A quantum dot of 22 unit cubes in two layers

Layer 1:
· A B · ·
C D E F G
H I J K L
· · · · ·

Layer 2:
· M N · ·
· O P Q ·
R S T U ·
· · · V ·

Layers are stacked along z, with x to the right and y up the page. Bound the lowest eigenvalue λ of the continuum −∇² in the union of A to V, with ψ = 0 on its surface. Is the seven-point finite-difference eigenvalue a bound here?

Bounds are rounded outwards (lower ones down, upper ones up). Gaps come from the printed bounds.

Enlarging the dot lowers λ, so the enclosing 5×4×2 box gives λ ≥ π²(1/25 + 1/16 + 1/4) ≥ 3.479. The ball of the same volume 22, with a radius just under 1.7383, lies lower too (Faber–Krahn), so λ ≥ π²/1.7383² ≥ 3.266. Along a wall-to-wall chord of length ℓ, the kinetic energy is at least π²/ℓ² per unit probability. Summed over the axis-parallel chords through a point, 1/ℓ² is 1/25 + 1/9 + 1/4 = 361/900 in D, E, I and J; 1/16 + 1/9 + 1/4 = 61/144 in S, T and U; 1/9 + 1/9 + 1/4 = 17/36 in O, P and Q; 1/25 + 1/4 + 1/4 = 27/50 in F, H and K; 1/9 + 1/4 + 1/4 = 11/18 in A, B, M and N; 1/25 + 1/4 + 1 = 129/100 in C, G and L; and no less in R and V. So λ ≥ 361π²/900 ≥ 3.958.

A plane section, which costs at least its own lowest level (certified separately), can replace two of the chords. Each cube then pays for its section and for the chord normal to it.

normal | sections and their lower bounds | a cheapest cube | λ ≥
x | ADIMOS, BEJNPT 3.56; FKQUV 4.69; CHR 9.58; GL 12.33 | D: 3.56 + π²/25 | 3.95
y | HIJKLRSTU 3.05; CDEFGOPQ 3.43; ABMN 4.93; V 19.73 | I: 3.05 + π²/9 | 4.14
z | ABCDEFGHIJKL 2.19; MNOPQRSTUV 2.64 | A: 2.19 + π²/4 | 4.65

The inscribed 2×3×2 box ABDEIJMNOPST gives λ ≤ 11π²/18 ≤ 6.032. A better trial state mixes the normalized ground states of three boxes, each extended by zero: u₁ on ABDEIJMNOPST (2×3×2, level 6.032), u₂ on DEFIJKOPQSTU (3×2×2, level 6.032) and u₃ on CDEFGHIJKL (5×2×1, level 12.74). Where they overlap, (∫uᵢuⱼ, ∫∇uᵢ·∇uⱼ) is (0.656, 3.06) for u₁u₂; (0.358, 1.43) for u₁u₃; (0.543, 2.90) for u₂u₃. These are rounded to the safe side, and ψ = 10u₁ + 9u₂ + u₃ has ∫ψ² ≥ 317.014 and ∫|∇ψ|² ≤ 1736.132, so λ ≤ 5.477.

Hersch's method gives each shared face its own number p, and adds p∫ψ² over that face to the energy on one side and −p∫ψ² on the other, which changes nothing in total. Each cube then separates into intervals with these Robin coefficients at their ends (∞ at walls), and λ is at least the lowest cube's level. The table gives each interval's two coefficients and its ground state, with rounded constants and coordinates measured within the cube, and adds up the exact levels, each rounded down.

cube | x ends: ground state | y | z | level ≥
A | (∞, −0.25): sin(1.39x) | (−0.89, ∞): sin(0.568(1−y)) | (∞, 0.07): sin(1.61z) | 1.94 + 0.32 + 2.60 = 4.86
B | (0.25, ∞): sin(1.72(1−x)) | (−1.18, ∞): sinh(0.748(1−y)) | (∞, 0.01): sin(1.58z) | 2.94 − 0.56 + 2.48 = 4.86
C | (∞, −2.72): sinh(2.70x) | (−0.1, ∞): sin(1.50(1−y)) | (∞, ∞): sin(πz) | −7.27 + 2.26 + 9.86 = 4.85
D | (2.72, −0.29): sin(0.939x + 0.33) | (0.37, 0.89): cos(1.05y − 0.34) | (∞, 0.22): sin(1.70z) | 0.88 + 1.09 + 2.88 = 4.85
E | (0.29, 1.1): cos(1.07x − 0.27) | (0.38, 1.18): cos(1.13y − 0.32) | (∞, −0.01): sin(1.56z) | 1.13 + 1.27 + 2.44 = 4.84
F | (−1.1, 2.71): sinh(0.954(1−x) + 0.37) | (0.26, ∞): sin(1.72(1−y)) | (∞, 0.18): sin(1.68z) | −0.91 + 2.96 + 2.81 = 4.86
G | (−2.71, ∞): sinh(2.68(1−x)) | (−0.11, ∞): sin(1.50(1−y)) | (∞, ∞): sin(πz) | −7.21 + 2.24 + 9.86 = 4.89
H | (∞, −1.54): sinh(1.34x) | (∞, 0.1): sin(1.63y) | (∞, 0.93): sin(2.01z) | −1.81 + 2.66 + 4.02 = 4.87
I | (1.54, −0.32): sin(0.715x + 0.43) | (∞, −0.37): sin(1.29y) | (∞, 0.11): sin(1.64z) | 0.51 + 1.66 + 2.68 = 4.85
J | (0.32, 0.56): cos(0.899x − 0.34) | (∞, −0.38): sin(1.28y) | (∞, −0.03): sin(1.55z) | 0.80 + 1.64 + 2.40 = 4.84
K | (−0.56, 2.79): sin(0.615(1−x) + 0.22) | (∞, −0.26): sin(1.39y) | (∞, 0.05): sin(1.60z) | 0.37 + 1.91 + 2.56 = 4.84
L | (−2.79, ∞): sinh(2.77(1−x)) | (∞, 0.11): sin(1.64y) | (∞, ∞): sin(πz) | −7.67 + 2.68 + 9.86 = 4.87
M | (∞, −0.31): sin(1.34x) | (−0.74, ∞): sin(0.861(1−y)) | (−0.07, ∞): sin(1.52(1−z)) | 1.80 + 0.74 + 2.32 = 4.86
N | (0.31, ∞): sin(1.75(1−x)) | (−1.2, ∞): sinh(0.790(1−y)) | (−0.01, ∞): sin(1.56(1−z)) | 3.05 − 0.63 + 2.44 = 4.86
O | (∞, −0.24): sin(1.40x) | (0.27, 0.74): cos(0.944y − 0.28) | (−0.22, ∞): sin(1.42(1−z)) | 1.96 + 0.89 + 2.00 = 4.85
P | (0.24, 1.11): cos(1.04x − 0.23) | (0.38, 1.2): cos(1.14y − 0.32) | (0.01, ∞): sin(1.58(1−z)) | 1.08 + 1.28 + 2.48 = 4.84
Q | (−1.11, ∞): sinh(0.581(1−x)) | (0.35, ∞): sin(1.77(1−y)) | (−0.18, ∞): sin(1.45(1−z)) | −0.34 + 3.12 + 2.09 = 4.87
R | (∞, −2.33): sinh(2.28x) | (∞, ∞): sin(πy) | (−0.93, ∞): sin(0.455(1−z)) | −5.21 + 9.86 + 0.20 = 4.85
S | (2.33, −0.33): sin(0.851x + 0.35) | (∞, −0.27): sin(1.38y) | (−0.11, ∞): sin(1.50(1−z)) | 0.72 + 1.89 + 2.24 = 4.85
T | (0.33, 0.42): cos(0.839x − 0.37) | (∞, −0.38): sin(1.28y) | (0.03, ∞): sin(1.59(1−z)) | 0.70 + 1.64 + 2.52 = 4.86
U | (−0.42, ∞): sin(1.25(1−x)) | (3.86, −0.35): sin(0.979y + 0.25) | (−0.05, ∞): sin(1.54(1−z)) | 1.55 + 0.95 + 2.36 = 4.86
V | (∞, ∞): sin(πx) | (∞, −3.86): sinh(3.86y) | (∞, ∞): sin(πz) | 9.86 − 14.88 + 9.86 = 4.84

Hence λ ≥ 4.84, set by E, J, K, P and V, which beats the planes' 4.65. Subdividing tightens this. Each row below uses the optimal p on its grid for the lower bound, and Rayleigh–Ritz with piecewise triquadratic functions for the upper one. Graded parts grow as 1:3:5 from both ends.

parts per side | numbers p | functions | lower | upper | gap/upper | time
1 | 37 | 81 | 4.86 | 5.12 | 5.1% | 10 ms
2 equal | 412 | 987 | 4.93 | 5.07 | 2.8% | 70 ms
4 equal | 3760 | 9495 | 4.991 | 5.050 | 1.2% | 1.1 s
4 graded | 3760 | 9495 | 5.004 | 5.046 | 0.83% | 1.2 s
6 graded | 13212 | 33971 | 5.022 | 5.044 | 0.44% | 13 s

On a box, the seven-point Laplacian always underestimates λ. On this region it gives, in floating point:

spacing | inner points | eigenvalue | verdict
1/2 | 81 | 5.001 | too low
1/3 | 365 | 5.052 | too high
1/4 | 987 | 5.061 | too high
1/6 | 3773 | 5.061 | too high
1/8 | 9495 | 5.058 | too high

It errs on both sides, so it is no bound of either kind.